A wire network of four cells at flux 1/8 per square

1 · · ·
2 3 3 4

Equal digits mark the unit squares of one cell, and thin wires follow the cells' outlines. With f = 1/8 flux quanta per square, bound the lowest eigenvalue λ of (−i d/ds − a)², where a is the vector potential along a wire and junctions are Kirchhoff. In a superconductor, λ sets the Little–Parks shift of Tc.

Bounds are rounded outwards (lower ones down, upper ones up). Percentages come from the printed bounds.

From the picture's lower left corner, the junctions are at A(0, 1), B(1, 1), C(3, 1), D(1, 0), E(3, 0). A ring of length P whose flux is δ from an integer costs at least (2πδ/P)². Share out each wire's kinetic energy among rings:

cells enclosed | wires | P | flux | level | share | share×level ≥
1 | AB AB′ | 4 | 1/8 | π²/256 | 1/2 | 0.0192
2 | AB AD BD | 4 | 1/8 | π²/256 | 1/6 | 0.0064
3 | BC BD CE DE | 6 | 1/4 | π²/144 | 1/3 | 0.0228
4 | CE CE′ | 4 | 1/8 | π²/256 | 1/2 | 0.0192
1, 2 | AB′ AD BD | 6 | 1/4 | π²/144 | 1/3 | 0.0228
3, 4 | BC BD CE′ DE | 8 | 3/8 | 9π²/1024 | 1/6 | 0.0144
1, 2, 3 | AB′ AD BC CE DE | 10 | 1/2 | π²/100 | 1/6 | 0.0164
2, 3, 4 | AB AD BC CE′ DE | 10 | 1/2 | π²/100 | 1/3 | 0.0328

No wire's shares may exceed 1 in all, and each wire collects share×level from every ring through it. The phase θ is for later.

wire | cells beside it | ℓ | θ = 2πf∫x dy | share used | cost per probability
AB | 1, 2 | 1 | 0 | 1 | 0.0192 + 0.0064 + 0.0328 = 0.0584
AB′ | 1 | 3 | −π/4 | 1 | 0.0192 + 0.0228 + 0.0164 = 0.0584
AD | 2 | 2 | 0 | 1 | 0.0064 + 0.0228 + 0.0164 + 0.0328 = 0.0784
BC | 3 | 2 | 0 | 1 | 0.0228 + 0.0144 + 0.0164 + 0.0328 = 0.0864
BD | 2, 3 | 1 | −π/4 | 1 | 0.0064 + 0.0228 + 0.0228 + 0.0144 = 0.0664
CE | 3, 4 | 1 | −3π/4 | 1 | 0.0228 + 0.0192 + 0.0164 = 0.0584
CE′ | 4 | 3 | −π | 1 | 0.0192 + 0.0144 + 0.0328 = 0.0664
DE | 3 | 2 | 0 | 1 | 0.0228 + 0.0144 + 0.0164 + 0.0328 = 0.0864

The cheapest wire bounds the whole, so λ ≥ 0.0584, set by AB, AB′ and CE. From above, London's trial state has constant modulus. If its phase winds (0, 0, 0, 0) times around the cells, its loop currents 2πj obey Kirchhoff's equations, with lengths as resistances and winding − flux as the source:

4j₁ − j₂ = −1/8
−j₁ + 4j₂ − j₃ = −1/8
−j₂ + 6j₃ − j₄ = −1/4
−j₃ + 4j₄ = −1/8

Thus j ≈ (−0.04559, −0.05737, −0.05889, −0.04597), and Σj×(right side) ≈ 0.03334. Times 4π², over the total length 15, this gives λ ≤ 0.08775. The windings (0, 0, 1, 0) give the next-lowest value, 0.2578.

Solving on each wire gives an exact count. The levels below k² number Σ⌊kℓ/π⌋ plus the negative pivots of the Hermitian matrix with diagonal Σ cot kℓ and off-diagonals −Σexp(iθ)/sin kℓ.

Here every kℓ is below π, so only the pivots count.

k | pivots, A to E | count
0.2952 | 5.60, 5.36, 5.00, 1.68, 0.00044 | 0
0.2953 | 5.60, 5.35, 4.99, 1.68, −0.0026 | 1

The count gives 0.087143 ≤ λ ≤ 0.087203. The rings reach 67% of that upper bound, and London's exceeds it by 0.63%.

The three methods at this and other fields:

flux f | rings' bound, best shares | λ | London's bound | windings
1/16 | 0.0149 | 0.0219 to 0.0220 | 0.0220 | (0, 0, 0, 0)
1/8 | 0.0596 | 0.087143 to 0.087203 | 0.0878 | (0, 0, 0, 0)
3/16 | 0.102 | 0.188 to 0.189 | 0.198 | (0, 0, 0, 0)
1/4 | 0.108 | 0.199 to 0.200 | 0.211 | (0, 0, 1, 0)
3/8 | 0.0920 | 0.269 to 0.270 | 0.340 | (0, 0, 1, 0)
1/2 | 0.154 | 0.306 to 0.307 | 0.428 | (0, 1, 1, 0)